Two-sided bounds on the π ionization energies of hypoxanthine

Hypoxanthine, C₅H₄N₄O, has the SMILES O=c1[nH]cnc2[nH]cnc12, whose order numbers its heavy atoms. It is held planar, with these (y, z) in Å: O1 (2.23, −1.77), C2 (1.15, −1.22), N3 (−0.06, −2.01), C4 (−1.34, −1.53), N5 (−1.66, −0.27), C6 (−0.56, 0.54), N7 (−0.56, 1.91), C8 (0.76, 2.31), N9 (1.60, 1.30), C10 (0.79, 0.18). Hydrogens lie on the outer bisectors, with N–H = 1.01 Å and C–H = 1.09 Å. Ĥ is the Coulomb Hamiltonian of 8 of its 12 valence π electrons (62 electrons in all are frozen) in 8 orbitals: π₃² π₄² π₅² π₆² of Hartree–Fock (RHF) in 6-31G, and the 4 virtual π combinations closest to the STO-3G space. Its rounded integrals define a finite-basis problem, not the continuum one. Energies are in eV, with totals counted from E(RHF) = −484.106 Eh. The Fock levels are π₃ −14.55 (28% on O1), π₄ −11.92 (29% on N3), π₅ −11.41 (39% on N7), π₆ −8.76 (22% on C10), π₇ 4.43 (37% on C4), π₈ 5.28 (35% on C2), π₉ 7.27 (33% on C8) and π₁₀ 10.77 (27% on C10). Percentages are uncertified weights of orbitals on atoms and, below, of vectors in excitations i → a of the RHF determinant (only the largest are listed).

ψ is the lowest of 1764 ¹A′ states (in Cs). Bound the vertical ionization energies I₁ ≤ I₂ ≤ …, counted within each symmetry, to ²A″ states of C₅H₄N₄O⁺ in the same orbitals, with trial spaces of up to n + 1 holes and n particles (1h, 2h1p, …) and sharp floors under higher levels. Bounds are rounded outwards. Widths are taken from the printed bounds; other table entries, intermediate steps and diagnostics use unrounded values.

As exceptions, the intervals for I + ε and comparisons between bounds come from the printed numbers. In the tables, the Ritz value θ₁ is an upper bound, and so is rounded up.

A converged Temple bound fixes ψ's energy at −1.8893. Counted from there, Ritz values θ_j are upper bounds on I_j. Let W be the Gram matrix of their residuals, with W₁₁ = σ₁². Let β_m be level m + 1, rounded down after an untimed diagonalization and proved by a Cholesky factorization, so that I_(m+1) ≥ β_m. If θ_m < β_m, the eigenvalues of the m×m matrix θ_j δ_jk − W_jk/√((β_m − θ_j)(β_m − θ_k)) are lower bounds on I₁ to I_m (Lehmann; Temple for m = 1).

²A″ has 2352 states, beginning with 90% π₆ hole, 87% π₅ hole, 82% π₄ hole and 68% π₃ hole, and β₁ = 11.05, β₂ = 11.35 and β₃ = 13.34. The bare π₆ hole has θ = 8.755 + 1.889, and 22% of its variance is from 2h1p terms; its largest part is 6.3% π₃² π₆ → π₈². At 5h4p, θ₁ = 8.735, θ₂ = 11.055, W₁₁ = 0.09221, W₂₂ = 0.1187 and |W₁₂| = 0.005055. Temple gives I₁ ≥ 8.735 − 0.09221/(11.05 − 8.735) ≈ 8.69. For m = 2 the diagonal is 8.735 − 0.09221/2.615 = 8.70 and 11.055 − 0.1187/0.295 = 10.65, and the coupling 0.005055/√(2.615×0.295) = 0.00576, so I₁ ≥ 8.69 and I₂ ≥ 10.65.
space | size | ms | θ₁ | σ₁ | I₁ ≥ (m = 1) | I₁ ≥ (m = 2) | I₁ ≥ (m = 3) | I₂ without β₁ | I₃ without β₂
1h | 4 | 18 | 10.65 | 6.37 | −89.37 | – | – | ≤ 13.30 | ≤ 13.81
2h1p | 68 | 17 | 9.99 | 5.63 | −19.91 | – | −57.66 | [−29.94, 12.54] | [0.54, 12.84]
3h2p | 412 | 32 | 8.84 | 2.01 | 7.00 | −20.61 | 7.70 | [8.49, 11.20] | [8.84, 11.53]
4h3p | 1176 | 240 | 8.78 | 1.33 | 7.99 | 1.12 | 8.38 | [9.95, 11.11] | [10.28, 11.41]
5h4p | 1940 | 1400 | 8.736 | 0.304 | 8.695 | 8.699 | 8.715 | [11.002, 11.055] | [11.277, 11.360]
6h5p | 2284 | 2300 | 8.7340 | 0.142 | 8.7252 | 8.7262 | 8.7295 | [11.037, 11.054] | [11.341, 11.357]
At 4h3p, m = 3 is 2.0 times as tight as Temple. At 3h2p, m = 2 is 16 times looser than Temple.

The best bounds, including those from β, compare with Koopmans' theorem (ε is the Fock level, as rounded) as follows, for the distinct tabulated levels enclosed to within 2 eV:
state | largest part | I | width/I | Koopmans' −ε | I + ε
1 ²A″ | 90% π₆ hole | [8.7295, 8.7340] | 0.052% | 8.76 | [−0.0305, −0.0260]
2 ²A″ | 87% π₅ hole | [11.05, 11.054] | 0.036% | 11.41 | [−0.360, −0.356]
3 ²A″ | 82% π₄ hole | [11.35, 11.357] | 0.062% | 11.92 | [−0.570, −0.563]